Pairing of 11 active electrons in shells on a sphere's surface: quasi-spin bounds

Above four frozen levels, the model keeps four levels (l=4, l=5, l=6, l=7) at ε = 0, 5, 11, 18 (in model units), with room for 9, 11, 13, 15 time-reversed pairs. Of the 11 electrons, one in l=7 stays unpaired (seniority 1), and its fixed energy 18 is left out. With p_j pairs in level j, and S₊ = Σ S_j₊ creating a pair in any state,
H = 10 p₂ + 22 p₃ + 36 p₄ − G S₊S₋, G = 0.2.
Bound the lowest energy E in this sector.

Bounds are rounded outwards (lower ones down, upper ones up), and the terms that go into them to the safe side. Gaps come from the printed numbers, unless stated otherwise.

Blocking leaves Ω = 9, 11, 13, 14 places for 5 pairs. The levels are quasi-spins 9/2, 11/2, 13/2, 7, with S_j₊S_j₋ = p_j(Ω_j − p_j + 1). The Fermi sea p = (5, 0, 0, 0) gives E ≤ 0 − 0.2·(5·5) = −5. The total quasi-spin is ≤ 47/2, so its Casimir gives S₊S₋ ≤ 5·43 = 215 and E ≥ 0 − 0.2·215 = −43. The state φ that attains 215 fills each level to 5/47, and has energy (5/47)·900 − 43 ≤ 52.75.

Schur complement. The state φ draws 5 of 47 places without replacement, so its energy variance is (5·42/46)·[25536/47 − (900/47)²] ≤ 806.389. Orthogonal to φ the quasi-spin is ≤ 45/2, so S₊S₋ ≤ 4·42 and H ≥ 0 − 0.2·168 = −33.6. With φ's energy rounded down, the lower root of (52.744 − E)(−33.6 − E) = 806.389 gives E ≥ −42.11.

Two-level pieces. Write H as a sum of three pieces, each with one step of the spectrum and a share of G, so that E is at least the sum of their minima. With q pairs above level k, a piece is tridiagonal in q, for two quasi-spins that Perron–Frobenius makes maximal.
k | piece | quasi-spins | q | lowest ≥
1 | 10 q − 0.146 S₊S₋ | 9/2, 19 | 0 to 5 | −7.611
2 | 12 q − 0.052 S₊S₋ | 10, 27/2 | 0 to 5 | −4.677
3 | 14 q − 0.002 S₊S₋ | 33/2, 7 | 0 to 5 | −0.291
Piece 1 has diagonal (−3.65, 0.948, 6.13, 11.896, 18.246, 25.18) and off-diagonal −0.146·(√950, √1776, √2268, √2240, √1530). Shifted by 7.611, its pivots are 3.96, 3.45, 2.76, 1.97, 1.65, 13 > 0.
Piece 2 has diagonal (−4.16, 7.06, 18.488, 30.124, 41.968, 54.02) and off-diagonal −0.052·(√2160, √3536, √4050, √3648, √2300). Shifted by 4.677, its pivots are 0.517, 0.440, 1.43, 27.1, 46.3, 59 > 0.
Piece 3 has diagonal (−0.29, 13.732, 27.762, 41.8, 55.846, 69.9) and off-diagonal −0.002·(√2030, √3120, √3348, √2816, √1650). Shifted by 0.291, its pivots are 0.00100, 5.90, 28.1, 42.1, 56.1, 70 > 0.
Summing all three, E ≥ −12.58.

Barta. No off-diagonal element of H is positive, so E is at least the least local energy Hψ/ψ of any ψ > 0. With the amplitude Π x_j^p_j on each placement of the 5 pairs, Hψ/ψ = Σ 2ε_j p_j − G[5 + (Σ p_j/x_j)(Σ (Ω_j − p_j) x_j)]. For x = 1, 0.217, 0.112, 0.0714, the five lowest of the 56 fillings p and the highest are
(0, 0, 0, 5): 180 − 0.2·(5 + 70.029·13.4856) ≥ −9.88
(5, 0, 0, 0): 0 − 0.2·(5 + 5·8.8426) ≥ −9.85
(0, 5, 0, 0): 50 − 0.2·(5 + 23.042·12.7576) ≥ −9.80
(0, 0, 1, 4): 166 − 0.2·(5 + 64.951·13.445) ≥ −9.66
(0, 0, 5, 0): 110 − 0.2·(5 + 44.643·13.2826) ≥ −9.60
(3, 0, 0, 2): 72 − 0.2·(5 + 31.012·10.6998) ≥ 4.63
So E ≥ −9.88.

Cauchy–Schwarz. With weights w = 0.5937, 0.2128, 0.1164, 0.0771 of sum 1, S₊S₋ ≤ Σ S_j₊S_j₋/w_j, so H ≥ Σ f_j(p_j) with convex f_j:
f₁ = −(0.2/0.5937) p(10 − p), increments −3.03, −2.36, −1.68, −1.01, …, 2.36
f₂ = 10 p − (0.2/0.2128) p(12 − p), increments −0.34, 1.54, 3.42, 5.30, …, 18.46
f₃ = 22 p − (0.2/0.1164) p(14 − p), increments −0.34, 3.10, 6.54, 9.97, …, 40.90
f₄ = 36 p − (0.2/0.0771) p(15 − p), increments −0.32, 4.87, 10.06, 15.25, …, 67.13
The 5 smallest increments end at −0.34 (next: −0.34) and give p = (4, 1, 0, 0), so E ≥ −8.085 − 0.339 + 0 + 0 ≥ −8.424.

The projected BCS state (S₁₊ + 0.16 S₂₊ + 0.076 S₃₊ + 0.047 S₄₊)⁵|blocked⟩/5! has a squared norm of about 181, the t⁵ coefficient of (1 + t)⁹ (1 + 0.0256 t)¹¹ (1 + 0.005776 t)¹³ (1 + 0.002209 t)¹⁴. It has ⟨p⟩ ≈ 4.66, 0.247, 0.0666, 0.0275 and, from unrounded values, Σ 2ε_j⟨p_j⟩ ≤ 4.9219 and ⟨S₊S₋⟩ ≥ 66.1122, so E ≤ 4.9219 − 0.2·66.1122 ≤ −8.300. Barta's least and greatest local energies Hψ/ψ for a converged ψ > 0 (56 components, 10 ms) give −8.313 ≤ E ≤ −8.312, with ⟨p⟩ ≈ 4.66, 0.248, 0.0671, 0.0277. That upper bound is a gain of 3.312 on the sea, of which this projected state misses 0.36%.

The column G = 0.2 gives the gap from each lower bound above to −8.312, as a share of that gain. The other two use their own gains, and retuned, unrounded bounds.
method | G = 0.05 | G = 0.2 | G = 0.8 | time
Casimir | 6481% | 1047% | 97% | <1 ms
Schur | 10364% | 1020% | 63% | <1 ms
two-level pieces | 102% | 129% | 11% | 30 ms
Barta | 74% | 47% | 2.5% | 50 ms
Cauchy–Schwarz | 0.054% | 3.4% | 12% | 40 ms